Consistent marginals for the spin-½ XX distorted diamond chain

Each cell n ∈ ℤ has spins aₙ, bₙ and cₙ of length ½ (ħ = 1), and

H = Σₙ [aˣₙbˣₙ + aʸₙbʸₙ + cˣₙaˣₙ₊₁ + cʸₙaʸₙ₊₁ − 0.25 (bˣₙcˣₙ + bʸₙcʸₙ) + 2 (aˣₙcˣₙ + aʸₙcʸₙ + bˣₙaˣₙ₊₁ + bʸₙaʸₙ₊₁)].

Bound the ground-state energy per cell, e, by requiring a cluster's density matrix to look translation invariant.

Gaps and percentages come from the printed, rounded numbers, unless stated otherwise.

On the consecutive sites b₁, c₁, a₂, b₂, c₂, a₃, b₃ (written b₁…b₃), sharing each term equally among its copies gives

K = (1/2) (aˣ₂bˣ₂ + aʸ₂bʸ₂ + aˣ₃bˣ₃ + aʸ₃bʸ₃ + cˣ₁aˣ₂ + cʸ₁aʸ₂ + cˣ₂aˣ₃ + cʸ₂aʸ₃) − (1/8) (bˣ₁cˣ₁ + bʸ₁cʸ₁ + bˣ₂cˣ₂ + bʸ₂cʸ₂) + 2 (aˣ₂cˣ₂ + aʸ₂cʸ₂) + bˣ₁aˣ₂ + bʸ₁aʸ₂ + bˣ₂aˣ₃ + bʸ₂aʸ₃,

whose translates add up to H. The sectors of K begin at −1.9824 for total Sᶻ = ±½ (35 states), −1.828 for ±3/2 (21), −1.247 for ±5/2 (7) and 0 for ±7/2 (1). So e ≥ −1.9824 (bounds are verified and rounded outwards). Averaged over translations, the true state has the same reduced density matrix (marginal) on b₁…b₂ and b₂…b₃, and minimizing ⟨K⟩ under that condition raises the bound to −1.9008. To see what matters, each row below requires one more operator to have the same mean on all its copies in the cluster. Each was picked for its gain and simplicity, from up to 13 tried at that step.

operator | copies' means in the previous optimal density matrix | e ≥ | part of the full gain so far | lost if only this row is dropped (from unrounded values)
bˣₙaˣₙ₊₁ + bʸₙaʸₙ₊₁ | −0.28, −0.39 | −1.9534 | 36% | 3%
aˣₙbˣₙ + aʸₙbʸₙ | −0.23, −0.35 | −1.9328 | 61% | 50%
cˣₙbˣₙ₊₁ + cʸₙbʸₙ₊₁ | 0.28, 0.18 | −1.9214 | 75% | 23%
cˣₙaˣₙ₊₁ + cʸₙaʸₙ₊₁ | −0.235, −0.284 | −1.9148 | 83% | 15%
cᶻₙbᶻₙ₊₁ | −0.002, −0.034 | −1.9088 | 90% | 9%
bᶻₙaᶻₙ₊₁ | −0.089, −0.099 | −1.9071 | 92% | 3%
bᶻₙcᶻₙ | −0.059, −0.032 | −1.9056 | 94% | 2%

The multipliers of these conditions add terms that cancel between translates. Rounded, they give the certificate

K′ = 1.1 (aˣ₂bˣ₂ + aʸ₂bʸ₂) − 0.1 (aˣ₃bˣ₃ + aʸ₃bʸ₃) + 0.9 (cˣ₁aˣ₂ + cʸ₁aʸ₂) + 0.1 (cˣ₂aˣ₃ + cʸ₂aʸ₃) − 0.125 (bˣ₁cˣ₁ + bʸ₁cʸ₁) − 0.125 (bˣ₂cˣ₂ + bʸ₂cʸ₂) + 2 (aˣ₂cˣ₂ + aʸ₂cʸ₂) + 1.5 (bˣ₁aˣ₂ + bʸ₁aʸ₂) + 0.5 (bˣ₂aˣ₃ + bʸ₂aʸ₃) + 0.5 (cˣ₁bˣ₂ + cʸ₁bʸ₂) − 0.5 (cˣ₂bˣ₃ + cʸ₂bʸ₃) + 0.4 cᶻ₁bᶻ₂ − 0.4 cᶻ₂bᶻ₃ + 0.4 bᶻ₁aᶻ₂ − 0.4 bᶻ₂aᶻ₃ − 0.1 bᶻ₁cᶻ₁ + 0.1 bᶻ₂cᶻ₂.

The sectors of K′ begin at −1.9068 for total Sᶻ = ±½, −1.832 for ±3/2, −1.550 for ±5/2 and 0 for ±7/2. So e ≥ −1.9068. The last row's −1.9056 uses the multipliers before rounding, and the full −1.9008 uses all the conditions, in separate certificates.

Matrix-product states of bond dimension χ give e ≤ −1.737 (χ = 2), −1.839 (χ = 4), −1.844 (χ = 8) and −1.845 (χ = 16 to 32). The best product state found has −1.563, so the correlation energy is about 0.282. The table's three lower bounds impose no condition, equal means for the terms of H, and equal marginals. The gap from the third to −1.845 is given relative to the correlation energy.

best cluster tried of each length | states | no condition | terms of H | marginals | gap | time
a₁…a₂ | 16 | −2.288 | −2.288 | −2.288 | 157% | 0.03 s
b₁…c₂ | 32 | −1.944 | −1.944 | −1.944 | 35% | 0.03 s
a₁…c₂ | 64 | −2.011 | −1.944 | −1.944 | 35% | 0.05 s
b₁…b₃ | 128 | −1.9824 | −1.926 | −1.9008 | 20% | 0.09 s
a₁…b₃ | 256 | −2.018 | −1.908 | −1.892 | 17% | 0.2 s
a₁…c₃ | 512 | −1.934 | −1.883 | −1.881 | 13% | 0.9 s
b₁…b₄ | 1024 | −1.936 | −1.883 | −1.872 | 9.6% | 5 s

Hence −1.872 ≤ e ≤ −1.845. The lower bound comes from the marginals on b₁…b₄, by a separate certificate that is not printed. On b₁…b₄, operators outside H close 29% of the gap left at −1.883.

uncertified mean (a selection) | optimum on 7 spins | on 10 | trial state
aˣₙbˣₙ + aʸₙbʸₙ | −0.259 | −0.253 | −0.242
cˣₙaˣₙ₊₁ + cʸₙaʸₙ₊₁ | −0.257 | −0.251 | −0.242
bˣₙcˣₙ + bʸₙcʸₙ | 0.281 | 0.274 | 0.266
aˣₙcˣₙ + aʸₙcʸₙ | −0.327 | −0.325 | −0.324
bˣₙaˣₙ₊₁ + bʸₙaʸₙ₊₁ | −0.331 | −0.325 | −0.324
cˣₙbˣₙ₊₁ + cʸₙbʸₙ₊₁ | 0.251 | 0.232 | 0.206
cᶻₙbᶻₙ₊₁ | −0.023 | −0.017 | −0.008
bᶻₙaᶻₙ₊₁ | −0.090 | −0.085 | −0.086

The optimum has entropy 1.06 bits on b₁…b₃ but 1.84 on b₁…b₂, a drop that no translation-invariant state can have. On b₁…b₄ the drop is 0.89 bits.

With coefficient g on O = aˣₙcˣₙ + aʸₙcʸₙ + bˣₙaˣₙ₊₁ + bʸₙaʸₙ₊₁, equal marginals within a₁…c₃ and freshly optimized trial states with χ ≤ 16 give:

g | e ≥ | e ≤ | product state | gap | ⟨O⟩ at the optimum | in the trial state
0.5 | −0.976 | −0.956 | −0.813 | 14% | −0.509 | −0.492
1 | −1.253 | −1.226 | −1.063 | 17% | −0.590 | −0.578
2 | −1.881 | −1.845 | −1.563 | 13% | −0.654 | −0.648
3 | −2.547 | −2.508 | −2.063 | 8.8% | −0.675 | −0.674
4 | −3.228 | −3.189 | −2.563 | 6.2% | −0.686 | −0.686